Free energy of the Ashkin–Teller model on the medial martini lattice

The infinite medial martini lattice has sites A to F in each cell (x,y). The bonds are A–B, A–C, A–E(1,−1), A–F(0,−1), B–C, B–D, B–E, C–D, C–F, D–E, D–F, E–F(−1,0) and their translates, where a bare letter means cell 0. Each site has an arrow at 0, 1, 2 or 3 right angles. δᵢⱼ is 1 for parallel arrows, oᵢⱼ is 1 for opposite ones, and both are otherwise 0. The Boltzmann weight has a factor (2/3)^(−oᵢⱼ + δᵢⱼ) for each bond. Z sums these weights on a box of N sites with free boundaries. Bound p = lim (ln Z)/N, which is −βf per site.

Bounds are rounded outwards (lower ones down, upper ones up). Gaps and percentages come from the printed numbers.

The best product state found is uniform. By Gibbs–Bogoliubov, p is at least any state's entropy plus its mean log weight, here ln 4 + (1/2) ln(2/3) + (1/2) ln(3/2), so p ≥ 1.3862.

Order the sites by y, then x, then letter, and write the weight as a product of one factor W per site, which depends on that site and on a few earlier ones, its shield. Summing over the last site turns its W into a number R(shield), and so on backwards, so each site multiplies Z by between min R and max R. Moving a positive factor from some sites in one W to their translates in another leaves p unchanged, and can make R more even. Each site is numbered 0, and its shield 1, 2, … is the first k of its list, but always includes those before the semicolon, with which it interacts.
A: E(1,−1), F(0,−1); F(−1,0), E(2,−1), F(1,−1), E(3,−1)
B: A; F(−1,0), E(2,−1), F(1,−1), E(−1,0), F(−2,0)
C: B, A; F(−1,0), E(2,−1), F(1,−1), E(3,−1)
D: C, B; F(−1,0), E(2,−1), F(1,−1), E(3,−1)
E: D, B, F(−1,0); E(−1,0), F(−2,0), C
F: D, C; E(2,−1), F(1,−1), E(3,−1), F(2,−1)
Shield states are listed up to rotations and reflections of all the spins together.

With nothing moved, only the sites that interact with site 0 matter.
A: W = (2/3)^(−o₀₁ − o₀₂ + δ₀₁ + δ₀₂), so R(00) = 4/9 + 2 + 9/4 = 169/36, R(01) = 2×2/3 + 2×3/2 = 13/3, R(02) = 4.
B: W = (2/3)^(−o₀₁ + δ₀₁), and R = 2/3 + 2 + 3/2 = 25/6 always.
C: W = (2/3)^(−o₀₁ − o₀₂ + δ₀₁ + δ₀₂), so R(00) = 4/9 + 2 + 9/4 = 169/36, R(01) = 2×2/3 + 2×3/2 = 13/3, R(02) = 4.
D: W = (2/3)^(−o₀₁ − o₀₂ + δ₀₁ + δ₀₂), so R(00) = 4/9 + 2 + 9/4 = 169/36, R(01) = 2×2/3 + 2×3/2 = 13/3, R(02) = 4.
E: W = (2/3)^(−o₀₁ − o₀₂ − o₀₃ + δ₀₁ + δ₀₂ + δ₀₃), so R(000) = 8/27 + 2 + 27/8 = 1225/216, R(001) = R(010) = R(011) = 4/9 + 2/3 + 9/4 + 3/2 = 175/36, and otherwise R = 25/6.
F: W = (2/3)^(−o₀₁ − o₀₂ + δ₀₁ + δ₀₂), so R(00) = 4/9 + 2 + 9/4 = 169/36, R(01) = 2×2/3 + 2×3/2 = 13/3, R(02) = 4.
Hence 4 × 25/6 × 4 × 4 × 25/6 × 4 ≤ e^(6p) ≤ 169/36 × 25/6 × 169/36 × 169/36 × 1225/216 × 169/36, and 1.399 ≤ p ≤ 1.559.

At k = 1, move factors from 1,2 of A to 0,3 of E; 1,2 of C to 0,1 of B; 1,2 of D to 0,1 of C; 1,2 of E to 0,2 of D and 1,2 of F to 0,1 of D.
A: W = (2/3)^(−o₀₁ − o₀₂ + δ₀₁ + δ₀₂) · (12/13)^(−o₁₂ + δ₁₂), and R = 16/39 + 2×12/13 + 27/13 = 13/3 always.
B: W = (2/3)^(−o₀₁ + δ₀₁) · (15/14)^(−o₀₁ + δ₀₁), and R = 5/7 + 2 + 7/5 = 144/35 always.
C: W = (2/3)^(−o₀₁ − o₀₂ + δ₀₁ + δ₀₂) · (14/15)^(−o₁₂ + δ₁₂) · (16/15)^δ₀₁ · (16/17)^o₀₁, so R(00) = 0.4425 + 2×0.9333 + 1.9765 ≈ 4.286, R(01) = 0.711 + 0.667 + 1.412 + 1.500 = 4.290, R(02) = 1.1429 + 2×1.0714 + 1.0084 ≈ 4.294.
D: W = (2/3)^(−o₀₁ − o₀₂ + δ₀₁ + δ₀₂) · (15/16)^δ₁₂ · (12/11)^δ₀₂ · (13/12)^(−o₀₁ + δ₀₁) · (17/16)^o₁₂, so R(00) = 0.492 + 2×0.938 + 1.947 = 4.315, R(01) = 0.722 + 0.727 + 1.385 + 1.500 = 4.334, R(02) = 1.1510 + 2×1.0625 + 1.0699 ≈ 4.346.
E: W = (2/3)^(−o₀₁ − o₀₂ − o₀₃ + δ₀₁ + δ₀₂ + δ₀₃) · (13/12)^(−o₀₃ + δ₀₃) · (11/12)^δ₁₂, so R(000) = 0.2942 + 2×0.9167 + 2.8558 ≈ 4.983, R(001) = 0.407 + 0.662 + 2.063 + 1.269 = 4.401, R(002) = 0.5641 + 2×0.9167 + 1.4896 ≈ 3.887, R(010) = R(011) = 0.481 + 0.667 + 2.077 + 1.500 = 4.725, R(012) = R(013) = 0.923 + 0.667 + 1.083 + 1.500 = 4.173, R(020) = R(021) = R(022) = 0.722 + 2 + 1.385 = 4.107.
F: W = (2/3)^(−o₀₁ − o₀₂ + δ₀₁ + δ₀₂) · (12/13)^(−o₁₂ + δ₁₂), and R = 16/39 + 2×12/13 + 27/13 = 13/3 always.
Hence, rounding outwards, 13/3 × 144/35 × 4.285 × 4.314 × 3.887 × 13/3 ≤ e^(6p) ≤ 13/3 × 144/35 × 4.295 × 4.346 × 4.984 × 13/3, and 1.436 ≤ p ≤ 1.481.

Next, arbitrary moved factors are optimized for each side separately, the lower one by a local search. The upper bound is then the Markov entropy decomposition, which replaces the entropy per site by that of a site given its shield. Gaps are relative to Δ = p − 1.3863, the gain over uniformly random states, which is 0.0695 at the midpoint of the best bounds.
k | shield states | p ≥ | p ≤ | gap/Δ | time
1 | 23 | 1.446 | 1.465 | 27% | 0.05 s
2 | 25 | 1.446 | 1.465 | 27% | 0.05 s
3 | 60 | 1.45563 | 1.45602 | 0.56% | 0.06 s
4 | 216 | 1.455788 | 1.455867 | 0.11% | 0.09 s
5 | 816 | 1.4558260 | 1.4558285 | 0.0036% | 0.2 s
6 | 3,168 | 1.4558262 | 1.4558282 | 0.0029% | 2 s

The Bethe approximation, 1.4679, lies 17% of Δ above the best upper bound. At k = 4, the upper bound is 1.559 with nothing moved, no better with one-site factors and 1.455867 with pairs, as with all factors.

The local distribution that attains the k = 6 upper bound has, uncertified, ⟨δᵢⱼ⟩ = 0.178 and ⟨oᵢⱼ⟩ = 0.335, against 0.250 and 0.250 in the product state. With the weight (3/2)^(oᵢⱼ) changed to w^(oᵢⱼ), the bounds on p are these.
w | product state ≥ | k = 4 ≥ | k = 4 ≤
8/7 | 1.250 | 1.285536 | 1.285549
5/4 | 1.295 | 1.339043 | 1.339068
4/3 | 1.327 | 1.379152 | 1.379191
3/2 | 1.386 | 1.455788 | 1.455867
5/3 | 1.438 | 1.52814 | 1.52828
2 | 1.530 | 1.66195 | 1.66225
3 | 1.732 | 1.9992 | 2.0005